Effective mass along ∇z from the ground state's density, in a hexagonal lattice with space group P6₃

In the infinite continuum, H = −∇² + (∇²√ρ)/√ρ has ground state √ρ, where

ρ = 1 + 0.1 C₁ + 0.2 C₂ − 0.15 C₃
C₁ = sin 2z
C₂ = [sin x − sin y − sin(x − y)] sin z
C₃ = [sin(2x − y) − sin(x − 2y) − sin(x + y)] sin z

The coordinates are the phases of the reciprocal basis vectors, in which ∇² = ∂x² + ∂x∂y + ∂y² + 0.25∂z². For small k along ∇z the lowest band is φ|k|². Bound φ = m/m*, which is also a mean-field condensate's superfluid fraction at this density.

Bounds are rounded outwards (lower ones down, upper ones up). Percentages come from the printed numbers.

For periodic u, the state √ρ exp(iκ(z + u)) has energy κ²J, where J = ⟨ρ|∇(z + u)|²⟩ is a mean over the cell. The best u is exact to order κ², so φ = min J/0.25. Subdividing the cell proves 0.44 ≤ ρ ≤ 1.56, so φ ≥ 0.44. By Cauchy–Schwarz, any conserved current also gives a lower bound. A uniform one gives φ ≥ 1/⟨1/ρ⟩ ≥ 0.94, and straight streamlines (Leggett) the mean of each line's harmonic mean, φ ≥ 0.94. At fixed z, ρ averages to 1 + 0.1 sin 2z, so the best u(z) gives the harmonic mean of that, φ ≤ 0.995.

Any u has a residual r = ∇·ρ∇(z + u), and correcting it would lower J by exactly ⟨r (−∇·ρ∇)⁻¹ r⟩. Replacing ρ there by its extremes puts the minimum between J − R/0.44 and J − R/1.56, where R = ⟨r (−∇²)⁻¹ r⟩. These 16 waves are needed, with −∇²f = tf:

wave | t | mean square
f₁ = cos 2z | 1 | 1/2
f₂ = [sin x − sin y − sin(x − y)] cos z | 1.25 | 3/4
f₃ = [sin(2x − y) − sin(x − 2y) − sin(x + y)] cos z | 3.25 | 3/4
f₄ = sin 2z | 1 | 1/2
f₅ = [sin x − sin y − sin(x − y)] sin z | 1.25 | 3/4
f₆ = [cos x + cos y + cos(x − y)] sin 2z | 2 | 3/4
f₇ = [sin(2x − y) − sin(x − 2y) − sin(x + y)] sin z | 3.25 | 3/4
f₈ = [sin x − sin y − sin(x − y)] sin 3z | 3.25 | 3/4
f₉ = [cos(2x − y) + cos(x − 2y) + cos(x + y)] sin 2z | 4 | 3/4
f₁₀ = sin 4z | 4 | 1/2
f₁₁ = [cos 2x + cos 2y + cos(2x − 2y)] sin 2z | 5 | 3/4
f₁₂ = [sin(2x − y) − sin(x − 2y) − sin(x + y)] sin 3z | 5.25 | 3/4
f₁₃ = [cos(3x − y) + cos(2x − 3y) + cos(x + 2y)] sin 2z | 8 | 3/4
f₁₄ = [cos(3x − 2y) + cos(2x + y) + cos(x − 3y)] sin 2z | 8 | 3/4
f₁₅ = [cos 3x + cos 3y + cos(3x − 3y)] sin 2z | 10 | 3/4
f₁₆ = [cos(4x − 2y) + cos(2x − 4y) + cos(2x + 2y)] sin 2z | 13 | 3/4

∇z·∇C₁ = 0.5 f₁, ∇z·∇C₂ = 0.25 f₂ and ∇z·∇C₃ = 0.25 f₃. So u = 0 has r = 0.05 f₁ + 0.05 f₂ − 0.0375 f₃ and R = 0.05²×(1/2)/1 + 0.05²×(3/4)/1.25 + 0.0375²×(3/4)/3.25 ≈ 0.003075, giving 0.972 ≤ φ ≤ 0.993. Next vary u in f₁, f₂ and f₃.

−∇·(C₁∇f₁) = f₁₀
−∇·(C₂∇f₁) = −(1/4) f₅ + (3/4) f₈
−∇·(C₃∇f₁) = −(1/4) f₇ + (3/4) f₁₂
−∇·(C₁∇f₂) = (3/8) f₅ + (7/8) f₈
−∇·(C₂∇f₂) = (3/8) f₄ − (1/2) f₆ + f₉ − (5/8) f₁₁
−∇·(C₃∇f₂) = −(3/4) f₁₃ + (3/4) f₁₄
−∇·(C₁∇f₃) = (11/8) f₇ + (15/8) f₁₂
−∇·(C₂∇f₃) = −(5/4) f₁₃ + (5/4) f₁₄
−∇·(C₃∇f₃) = (3/8) f₄ − f₉ + (5/2) f₁₅ − (13/8) f₁₆

With coefficients c₁, c₂ and c₃, J = 0.25 − 0.05 c₁ − 0.075 c₂ + 0.05625 c₃ + 0.5 c₁² + 0.9375 c₂² + 2.4375 c₃². Near its minimum, u = 0.05 f₁ + 0.04 f₂ − 0.012 f₃ has J ≈ 0.246926 and
r = 0.0015 f₃ − 0.003675 f₄ + 0.001 f₅ + 0.004 f₆ − 0.000225 f₇ − 0.011 f₈ − 0.0062 f₉ − 0.005 f₁₀ + 0.005 f₁₁ + 0.007875 f₁₂ − 0.0075 f₁₃ + 0.0075 f₁₄ − 0.0045 f₁₅ + 0.002925 f₁₆.
Then R ≈ 7.73×10⁻⁵ (its largest parts being 36% from f₈, 11% from f₁₂ and 9.3% from f₉), so 0.98700 ≤ φ ≤ 0.98751. The best u has the symmetry of ∇z·∇ρ, and all such waves up to a cutoff give:

symmetrized waves in u | J/0.25 ≤ | φ ≥ | φ ≤ | width/(1 − φ) | time
12 with t ≤ 3.25 | 0.98754 | 0.98718 | 0.98744 | 2.1% | 0.9 ms
31 with t ≤ 7 | 0.987430 | 0.987304 | 0.987395 | 0.72% | 1 ms
71 with t ≤ 12.25 | 0.9873740 | 0.9873644 | 0.9873713 | 0.055% | 6 ms
158 with t ≤ 21 | 0.98736973 | 0.98736897 | 0.98736952 | 0.0044% | 7 ms
349 with t ≤ 36 | 0.98736937 | 0.98736934 | 0.98736936 | 0.00016% | 20 ms

So 1.01279221 ≤ m*/m ≤ 1.01279224. Second order in ρ − 1 gives 1 − 0.003075/0.25, which is provably too high, by about 2.6% of 1 − φ. Along ∇x, φ lies in [0.9792, 0.9793], so that direction is heavier.

Changing the modulation gives:

ρ | second order | certified φ
1 + 0.05 C₁ + 0.1 C₂ − 0.075 C₃ | 0.9969 | [0.9969, 0.9970]
1 + 0.2 C₂ − 0.15 C₃ | 0.9927 | [0.9925, 0.9926]
1 + 0.1 C₁ − 0.15 C₃ | 0.9937 | [0.9936, 0.9937]
1 + 0.1 C₁ + 0.2 C₂ | 0.9890 | [0.9887, 0.9888]